Temple and Lehmann bounds for a charge screened by an exponential cloud in the s wave

In the continuum in three dimensions, H = −½∇² + V(r) in atomic units, with V(r) = −(1/r + 0.05)e^(−0.1r). Bound the lowest level E with ℓ = 0, using N-term polynomials in r times r e^(−r) or in r² times r e^(−0.3r²) as reduced radial functions. Errors are relative to the binding energy.

Bounds are rounded outwards (lower ones down, upper ones up). Errors and the gap come from the printed numbers; errors marked "under" are worst cases, rounded up.

Temple's bound, E ≥ ⟨H⟩ − σ²/(ρ − ⟨H⟩) with σ² = ⟨H²⟩ − ⟨H⟩², follows from (H − E)(H − ρ) ≥ 0. It needs a ρ above ⟨H⟩ and no higher than the rest of this sector's spectrum. Interval arithmetic shows V ≥ −1/r. That Coulomb potential, a constant plus ½[−b/r] with b = 2, adds ½[−b²/(2n + 2)²] to that constant for n nodes. It therefore has its second level at ½[−(2/4)²] ≈ −0.1250, so take ρ = −0.125. For reference, node counting gives −0.450221506 < E < −0.450221504. The tables give the N-term Ritz upper bound, that state's variance and Temple bound, and Lehmann's lower bound. Brackets give errors from the middle of the node count's interval.

For u = r e^(−r), Hu/u = 1/r − 0.5 − e^(−0.1r)/r − 0.05e^(−0.1r). ⟨1/r⟩ = 1, ⟨e^(−0.1r)/r⟩ = 400/441 ≈ 0.9070294785 and ⟨e^(−0.1r)⟩ = 8000/9261 ≈ 0.8638375985, so ⟨H⟩ ≈ −0.4502213584. The square is 1/r² − 1/r + 0.25 − 2e^(−0.1r)/r² + 0.9e^(−0.1r)/r + 0.05e^(−0.1r) + e^(−0.2r)/r² + 0.1e^(−0.2r)/r + 0.0025e^(−0.2r), so ⟨H²⟩ ≈ 2.0000000 − 1.0000000 + 0.2500000 − 3.8095238 + 0.8163265 + 0.0431919 + 1.8181818 + 0.0826446 + 0.0018783 ≈ 0.2026993 and σ² ≈ 6.275×10⁻⁸, from unrounded values. Temple subtracts (6.275×10⁻⁸)/0.3252 ≈ 1.930×10⁻⁷.
With u normalized and ru added, the matrices of 1, H and H² are S ≈ [[1, 1.5], [1.5, 3]], H ≈ [[−0.450221, −0.67554], [−0.67554, −0.851583]] and G ≈ [[0.202699, 0.304129], [0.304129, 1.15829]]. From the unrounded entries, Ritz's equation is λ² + 0.234167813λ − 0.0972719784 ≈ 0. Lehmann's bound, the best Temple bound in the span, is the root below ρ of det(G − ρH − λ(H − ρS)), here λ² − 2.373304337λ − 1.271212187 ≈ 0.
N | Ritz | its σ² | its Temple bound | Lehmann
1 | −0.450221358 (0.000033%) | 6.28×10⁻⁸ | −0.450221552 (0.000010%) | −0.450221552 (0.000010%)
2 | −0.450221445 (0.000013%) | 1.47×10⁻⁷ | −0.45022190 (0.000088%) | −0.450221546 (9.1×10⁻⁶%)
3 | −0.4502215029 (under 7×10⁻⁷%) | 1.41×10⁻⁸ | −0.450221547 (9.3×10⁻⁶%) | −0.4502215095 (under 2×10⁻⁶%)
At N = 3, the Ritz state's innermost 1% of probability carries 80% of σ², and its outermost 1% carries 3%.

For u = r e^(−0.3r²), Hu/u = 0.9 − 0.18r² − e^(−0.1r)/r − 0.05e^(−0.1r). ⟨r²⟩ = 5/2 = 2.5, ⟨e^(−0.1r)/r⟩ ≈ 0.780925 and ⟨e^(−0.1r)⟩ ≈ 0.866059, so ⟨H⟩ ≈ −0.374228. The square is 0.81 − 0.324r² + 0.0324r⁴ − 1.8e^(−0.1r)/r − 0.09e^(−0.1r) + 0.36r e^(−0.1r) + 0.018r²e^(−0.1r) + e^(−0.2r)/r² + 0.1e^(−0.2r)/r + 0.0025e^(−0.2r), so ⟨H²⟩ ≈ 0.810000 − 0.810000 + 0.337500 − 1.405665 − 0.077945 + 0.442573 + 0.037129 + 1.043405 + 0.070014 + 0.001882 ≈ 0.44889 and σ² ≈ 0.3088. Temple subtracts 0.3088/0.2492 ≈ 1.239.
Adding r²u gives S ≈ [[1, 2.5], [2.5, 10.4167]], H ≈ [[−0.374228, −0.957505], [−0.957505, −0.90188]] and G ≈ [[0.448892, 0.617323], [0.617323, 2.98732]]. From the unrounded entries, Ritz's equation is λ² + 0.00301508λ − 0.139034 ≈ 0. Lehmann's is λ² + 0.167619λ − 1.76098 ≈ 0.
N | Ritz | its σ² | its Temple bound | Lehmann
1 | −0.374 (17%) | 0.309 | −1.62 (260%) | −1.62 (260%)
2 | −0.374 (17%) | 0.302 | −1.59 (253%) | −1.414 (214%)
3 | −0.4184 (7.1%) | 0.283 | −1.383 (207%) | −1.059 (135%)
4 | −0.4199 (6.7%) | 0.2934 | −1.415 (214%) | −1.020 (127%)
6 | −0.432 (4.0%) | 0.290 | −1.377 (206%) | −0.893 (98%)
8 | −0.4375 (2.8%) | 0.2846 | −1.349 (200%) | −0.829 (84%)
At N = 8 (1.3 s), the Ritz state's innermost 1% of probability carries 82% of σ², and its outermost 1% carries 1%.

With ρ = −0.125, the tables give at best −0.4502215095 ≤ E ≤ −0.4502215029, a gap of 1.5×10⁻⁶%.